Choosing N-representability conditions beyond P, Q and G: 8 electrons in 6 orbitals of the molecule CB1CO1

The molecule C₂H₅BO (SMILES CB1CO1, with its heavy atoms numbered from the left). Bond lengths in Å: B–C3 1.52; C3–O 1.47. We keep 8 electrons in 6 localized RHF/6-31G orbitals, and freeze the other 22. Filled in the mean field: 1 = σ(C3–O), 2 = sp(O), 3 = σ(B–C3), 4 = p(O). Empty: 5 = σ*(C3–O), 6 = σ*(B–C3).

H = Σ h_pq E_pq + ½ Σ (pq|rs)(E_pq E_rs − δ_qr E_ps), where E_pq = a_p†a_q + b_p†b_q, and a and b annihilate up and down electrons. Our bounds are for this finite model, defined by these rounded integrals, with h_pq = h_qp, (pq|rs) = (qp|rs) = (rs|pq) and all others zero. Repulsion integrals under 8 were replaced by their mean field. All energies are in millihartree.
h11 = −4864, h22 = −4590, h33 = −3293, h44 = −4262, h55 = −3478, h66 = −2482, h12 = −284, h13 = −314, h15 = 571, h16 = 177, h23 = 107, h25 = 96, h26 = 25, h35 = −217, h36 = 100, h56 = −90
(11|11) = 768, (11|22) = 581, (11|33) = 427, (11|44) = 598, (11|55) = 637, (11|66) = 418, (22|22) = 883, (22|33) = 286, (22|44) = 669, (22|55) = 498, (22|66) = 295, (33|33) = 630, (33|44) = 326, (33|55) = 459, (33|66) = 557, (44|44) = 685, (44|55) = 492, (44|66) = 337, (55|55) = 630, (55|66) = 438, (66|66) = 545
(12|12) = 39, (13|13) = 19, (14|14) = 51, (15|15) = 163, (16|16) = 14, (24|24) = 83, (25|25) = 39, (35|35) = 24, (36|36) = 131, (45|45) = 17, (56|56) = 20
(11|12) = 41, (11|13) = 30, (11|15) = −99, (11|16) = −45, (11|23) = −16, (11|25) = −46, (11|26) = −13, (11|35) = 40, (11|36) = −38, (22|12) = 34, (22|15) = −172, (22|16) = −34, (22|23) = 14, (22|25) = 15, (22|35) = 27, (22|56) = 20, (33|12) = −15, (33|13) = 32, (33|15) = 70, (33|23) = −23, (33|25) = −27, (33|35) = 27, (33|36) = −47, (33|56) = −25, (44|12) = 28, (44|13) = 16, (44|15) = −152, (44|16) = −28, (44|35) = 28, (44|36) = 12, (44|56) = 10, (55|12) = 18, (55|13) = 19, (55|16) = −32, (55|23) = −12, (55|25) = −38, (55|35) = 29, (55|36) = −89, (55|56) = −8, (66|12) = −14, (66|13) = 29, (66|15) = 50, (66|23) = −19, (66|25) = −21, (66|35) = 22, (66|36) = −10, (66|56) = −23
(12|15) = −23, (12|25) = −31, (12|56) = 8, (13|35) = 18, (13|36) = 9, (13|56) = −15, (14|24) = 35, (14|45) = −24, (15|16) = 14, (15|25) = −8, (15|36) = −54, (15|56) = −22, (16|35) = −12, (24|45) = −12, (25|36) = 15, (35|56) = −18

How cheaply can we bound the energy E of the lowest singlet to within 0.1? The variational 2-RDM (two-electron reduced density matrix) lower bound, or bootstrap, is a semidefinite program. Its unknowns are the one- and two-body moments (expectation values), and it minimizes ⟨H⟩ under conditions that the true state meets. The moments that it finds, the minimizer, need not be those of any state. They can be taken real, and averaged over spin rotations and the changes of orbitals' signs that leave H unchanged. We start with the sum rules ⟨N⟩ = 8, ⟨E_pq N⟩ = 8⟨E_pq⟩ and ⟨S²⟩ = 0, and with ⟨O†O⟩ ≥ 0 for every O that removes two electrons (the P condition), adds two (Q) or moves one (G). At each step we try further conditions, going on to larger ones, up to a limit, if none gains much. We shortlist them by their results, and from that list keep the cheapest that meets the target, or else the cheapest that gains at least nine tenths as much as the best.

For orbital 1, say, α1 = a1†a1, β1 = b1†b1, α1′ = 1 − α1, n1 = E11, m1 = 2 − n1, S1 is its spin, and z1, s1 and d1 project on zero, single and double occupation. A configuration lists the number of electrons in each orbital. The upper bound comes from a trial state, here the lowest singlet eigenvector, at −19920.565. Its main configurations, with their weights rounded down, are 222200 97.9%, 022220 0.70%, 220202 0.66%, 121211 0.27%, 112220 0.06%, 121220 0.05%. Numbers are computed in floating point unless they are called proved. Proved bounds are rounded outwards. Unproved energies and gains can be off by 1 in their last digit, as we round them so that they add up. Working uses the printed numbers, an expectation value given without working uses the unrounded moments, and a 0 may be a small number rounded.

Step 1. P, Q and G give −19921.667, which leaves a gap of 1.102. We show a few of the moments, rounded, in units of 10⁻⁴. We mostly pick ones that differ a lot from the trial state's, or that a test below depends on.
moment | meaning | trial state | minimizer
d6 | σ*(B–C3) doubly occupied | 71 | 79
z3 | σ(B–C3) empty | 74 | 82
m3n5 | holes in σ(B–C3) times electrons in σ*(C3–O) | 69 | 128
n5n6 | electrons in σ*(C3–O) times electrons in σ*(B–C3) | 44 | 112
S3·S5 | spin correlation of σ(B–C3) and σ*(C3–O) | 8 | 15
S5·S6 | spin correlation of σ*(C3–O) and σ*(B–C3) | −20 | −25
E63² | a pair from σ(B–C3) to σ*(B–C3) | −1637 | −1716
Against the trial state, the minimizer changes the terms of H that move no electrons by +1.61. Among the others, it saves most on moving a pair from σ(B–C3) to σ*(B–C3) (−1.04), then a pair from σ(C3–O) to σ*(C3–O) (−0.97).
With K = n5 + n6 electrons excited, ⟨K(K − 1)⟩/⟨K⟩ would be 1 for double excitations alone. It is 1.01 in the trial state and 1.34 in the minimizer, whose excitations come in larger bunches.

Erdahl's T1 condition is ⟨O†O + OO†⟩ ≥ 0 for any sum O of products of three annihilators. The three-body terms cancel. T2 is like T1, but for products of a creator followed by two annihilators. The negative eigenvalues of the whole T1 matrix, over spin orbitals, add up to −162 in those units, with most weight on products of the orbitals 356 (18%), 136 (14%), 135 (14%) and 156 (8%). Those of T2 add up to −1080, led by 1†36 (5%), 5†36 (5%), 6†15 (5%) and 3†36 (4%).

To find the numbered tests, we scan thousands of simple inequalities at the minimizer, and pick a few that it breaks, favouring short ones with a large estimated gain.

(1) The spin of σ*(B–C3) can't pair fully with σ(B–C3) and σ*(C3–O) at once. They have spin j ≤ 1, and its product with a spin ½ is at least −(j + 1)/2. So S6·(S3 + S5) ≥ −s6.
⟨s6 + S3·S6 + S5·S6⟩ = 37 + (−17) + (−25) = −5, which is impossible. The trial state gives 2.2.

(2) The spin of σ*(C3–O) can couple to σ(B–C3) only while that holds one electron, and S3·S5 is −¾ in a singlet and ¼ in a triplet. So S3·S5 ≤ ¼ s3.
⟨¼ s3 − S3·S5⟩ = ¼(35) − 15 = −6.25, which is impossible. The trial state gives 2.9.

(3) This tests the amplitude for moving two electrons from σ(C3–O) and σ*(C3–O) to σ(B–C3) and σ*(B–C3) with the T2 operators u = b3†a1a3, v = b5†a3a6 and w = b3†a2a3, writing (u,v) for ⟨u†v + vu†⟩.
(u,u) = ⟨α1α3β3′ + α1′α3′β3⟩ = ⟨½ m3 − z3 + ⅔ S1·S3⟩ = ½(199) − 82 + ⅔(−21) = 3.5
(v,v) = ⟨α3β5′α6 + α3′β5α6′⟩ = ⟨½ n6 + ¼ m3n5 − ¼ m3n6 − ¼ n5n6 + ⅓ S3·S5 + ⅓ S3·S6 + ⅓ S5·S6⟩ = ½(194) + ¼(128) − ¼(346) − ¼(112) + ⅓(15) + ⅓(−17) + ⅓(−25) = 5.5
(w,w) = ⟨α2α3β3′ + α2′α3′β3⟩ = ⟨½ m3 − z3 + ⅔ S2·S3⟩ = ½(199) − 82 + ⅔(−4) ≈ 14.8
(u,v) = ⟨a6†b3†b5a1⟩ = ⟨⅙ E31E65 + ⅓ E61E35⟩ = ⅙(40) + ⅓(7) = 9
(u,w) = ⟨−a2†a1α3′ + a2†a1β3′⟩ = ⟨⅙ E21m3 − ⅓ E23E31⟩ = ⅙(33) − ⅓(−1) ≈ 5.8
(v,w) = ⟨a6†b3†b5a2⟩ = ⟨⅙ E32E65 + ⅓ E62E35⟩ = ⅙(−17) + ⅓(−6) ≈ −4.8
For O = 2u − 2v − w, (O,O) = 4(3.5) + 4(5.5) + 14.8 − 8(9) − 4(5.8) + 4(−4.8) ≈ −64, which is impossible. The trial state gives 29.6. Mixing in 64/93.6 ≈ 68% of the trial state would repair it, so alone it can close at most that much of the gap.

Braces limit O to some orbitals. Three sets in braces give the orbitals for each of O's three factors. Doublet or quartet limits O to that spin. We can ask that a few orbitals have a positive reduced density matrix, with only the electron numbers and spins that the other orbitals can complete. Its higher moments are new unknowns, shared with any other condition on those orbitals.
A condition's cost is its number of Lagrange multipliers: one for an equation or inequality, and r(r + 1)/2 for each spin block with r rows, which makes 2034 for P, Q and G. Its least eigenvalue is that of its matrix at the current minimizer, in the moments' units, with a row for each distinct product of operators. Its gain is the rise in the bound when we add it and solve again. A density matrix has a row for each allowed state. Higher moments are chosen to make the least eigenvalue as large as possible, even where kept conditions share them.
To search for good orbitals for a type of condition, we estimate the gains of many choices, solve with up to three of the most promising, and list the best. Other candidates may just take the orbitals of a numbered test. In all we solve with 12 conditions, and list 9.
condition | cost | least eigenvalue | gain
(3) alone | 1 | – | 0.048
(3) with any coefficients | 6 | −7.1 | 0.052
density matrix of {3,5} | 15 | −3.2 | 0.043
(1) for every choice of orbitals | 60 | – | 0.017
density matrix of {3,5,6} | 91 | −2.6 | 0.530
quartet T1 | 210 | 0 | 0.000
T1 on {1,3,5,6} | 220 | −12 | 0.647
quartet T2 on {1,3,5,6} | 300 | −15 | 0.757
T1 on {3,5,6}{3,5,6}{1,2,5,6} | 379 | −15 | 0.743
We keep quartet T2 on {1,3,5,6}, and the gap falls to 0.345.

Step 2. The unit is now 10⁻⁵.
moment | meaning | trial state | minimizer
m2 | holes in sp(O) | 252 | 293
z4 | p(O) empty | 9 | 10
n5n6 | electrons in σ*(C3–O) times electrons in σ*(B–C3) | 437 | 551
S4·S6 | spin correlation of p(O) and σ*(B–C3) | 0 | −4
E63² | a pair from σ(B–C3) to σ*(B–C3) | −16367 | −16574

The negative eigenvalues of T1 add up to −204, led by 356 (18%), 136 (15%), 155 (11%) and 366 (10%). Those of T2 add up to −1770, led by 5†36 (6%), 3†35 (4%), 1†36 (4%) and 3†26 (4%).

(4) An odd number of electrons in σ*(B–C3) leaves a net spin. With Y = n6 − 1 and T = 2 S4 + S6, Y + 2Tz is odd, so its square is at least 1, and averaging over rotations gives 3Y² + 4T² ≥ 3.
⟨Y²⟩ = ⟨1 − n6 + 2 d6⟩ = 99571
⟨T²⟩ = ⟨3 s4 + ¾ s6 + 4 S4·S6⟩ = 307
⟨3Y² + 4T² − 3⟩ = 3(99571) + 4(307) − 300000 = −59, which is impossible. The trial state gives 0.

We solve with 11 conditions, and list 6.
condition | cost | least eigenvalue | gain
density matrix of {4,6} | 15 | −0.61 | 0.001
(4) for every choice of orbitals | 30 | – | 0.001
quartet T1 on {1,2,3,4,5} | 55 | 21 | 0.000
T1 on {1,3,5,6} | 220 | −13 | 0.045
quartet T2 on {1,2,3,5}†{1,5,6}{3,5,6} | 300 | −18 | 0.136
T1 on {3,6}{3,5,6}{1,2,5,6} | 328 | −23 | 0.096
The last addition has cut the gain of T1 on {1,3,5,6} from 0.647 to 0.045. We keep quartet T2 on {1,2,3,5}†{1,5,6}{3,5,6}, and the gap falls to 0.209.

Step 3.
moment | meaning | trial state | minimizer
m3 | holes in σ(B–C3) | 1906 | 1952
n6 | electrons in σ*(B–C3) | 1825 | 1876
n5n6 | electrons in σ*(C3–O) times electrons in σ*(B–C3) | 437 | 495
E51² | a pair from σ(C3–O) to σ*(C3–O) | −16803 | −16884
E63² | a pair from σ(B–C3) to σ*(B–C3) | −16367 | −16571

The negative eigenvalues of T1 add up to −100, led by 356 (21%), 136 (12%), 366 (9%) and 156 (8%). Those of T2 add up to −1077, led by 3†46 (5%), 3†26 (4%), 6†36 (4%) and 1†15 (4%).

We solve with 13 conditions, and list 7.
condition | cost | least eigenvalue | gain
T1 on {1,2,3} | 37 | 97917 | 0.000
quartet T1 on {1,2,3,4,5} | 55 | 25 | 0.000
T1 on {6}{1,2,3}{3,5,6} | 120 | −3.4 | 0.002
quartet T2 on {1,2,5,6}†{1,5,6}{3,5,6} | 300 | −4.3 | 0.024
density matrices of {2,3,4}, {3,4,5}, {3,4,6} and {4,5,6} | 364 | −0.74 | 0.004
quartet T2 on {1,3,5}†{1,3,5,6}{2,3,5,6} | 465 | −7.9 | 0.065
T1 on {1,2,3,5,6} | 875 | −14 | 0.064
We keep quartet T2 on {1,3,5}†{1,3,5,6}{2,3,5,6}, and the gap falls to 0.144.

Step 4.
moment | meaning | trial state | minimizer
m3m4 | holes in σ(B–C3) times holes in p(O) | 1 | 31
m4n6 | holes in p(O) times electrons in σ*(B–C3) | 1 | 32
n5n6 | electrons in σ*(C3–O) times electrons in σ*(B–C3) | 437 | 483
E63² | a pair from σ(B–C3) to σ*(B–C3) | −16367 | −16475
E51E63 | electrons from σ(C3–O) to σ*(C3–O) and from σ(B–C3) to σ*(B–C3) | 9085 | 9190
Against the trial state, the minimizer changes the terms of H that move no electrons by +0.441. Among the others, it saves most on moving a pair from σ(B–C3) to σ*(B–C3) (−0.142), then two electrons from σ(C3–O) and σ(B–C3) to σ*(C3–O) and σ*(B–C3) (−0.111), then an electron from σ(B–C3) to σ*(B–C3) (−0.087).

The negative eigenvalues of T1 add up to −51, led by 466 (21%), 356 (19%), 366 (14%) and 155 (8%). Those of T2 add up to −731, led by 3†46 (11%), 4†13 (5%), 1†46 (5%) and 5†15 (4%).

We solve with 16 conditions, and list 9.
condition | cost | least eigenvalue | gain
quartet T1 | 210 | 0.04 | 0.000
T1 on {1,3,5,6} | 220 | −0.93 | 0.001
T1 on {2,5,6}{3,5,6}{1,2,3,6} | 650 | −7.0 | 0.014
quartet T2 on {1,3,5,6}†{1,3,5,6}{2,3,5,6} | 820 | −7.4 | 0.037
T1 on {1,2,3,5,6} | 875 | −8.1 | 0.020
density matrices of {1,3,5,6} and {3,4,5,6} | 1014 | −1.1 | 0.083
quartet T2 on {1,2,3,4,5,6}†{1,4,5,6}{3,4,5,6} | 1830 | −9.9 | 0.021
all of T1 | 2695 | −8.5 | 0.033
quartet T2 | 4095 | −11 | 0.062
We keep the density matrices of {1,3,5,6} and {3,4,5,6}, and the gap falls to 0.061.

T2′ extends T2 by letting each of its two squares add its own single annihilators, on any of the same orbitals, to O.
These four additions cost 2079, and meet the target. Leaving out each addition in turn would lose 0.000, 0.001, 0.009 and 0.083. So quartet T2 on {1,3,5}†{1,3,5,6}{2,3,5,6}, the costliest that the target can spare, could now be dropped, which would save 465 and leave a gap of 0.070. For comparison, P, Q and G would leave 0.153 with all of T1 at a cost of 2695, or 0.001 with all of T2′ at a cost of 30201.

For the conditions that we kept, the Lagrange multipliers write H as a constant plus terms with nonnegative expectation values (a sum-of-squares certificate, too long to print). Rounding them and the trial state, checking in exact arithmetic and rounding the result outwards proves −19920.627 ≤ E ≤ −19920.565.
Evaluating the certificate in the trial state shows where the remaining gap is, rounded so as to add up: 0.004 in Q, 0.044 in G, 0.001 in quartet T2 on {1,2,3,5}†{1,5,6}{3,5,6}, 0.007 in quartet T2 on {1,3,5}†{1,3,5,6}{2,3,5,6} and 0.005 in the density matrices of {1,3,5,6} and {3,4,5,6}. The other conditions have under 0.001 each.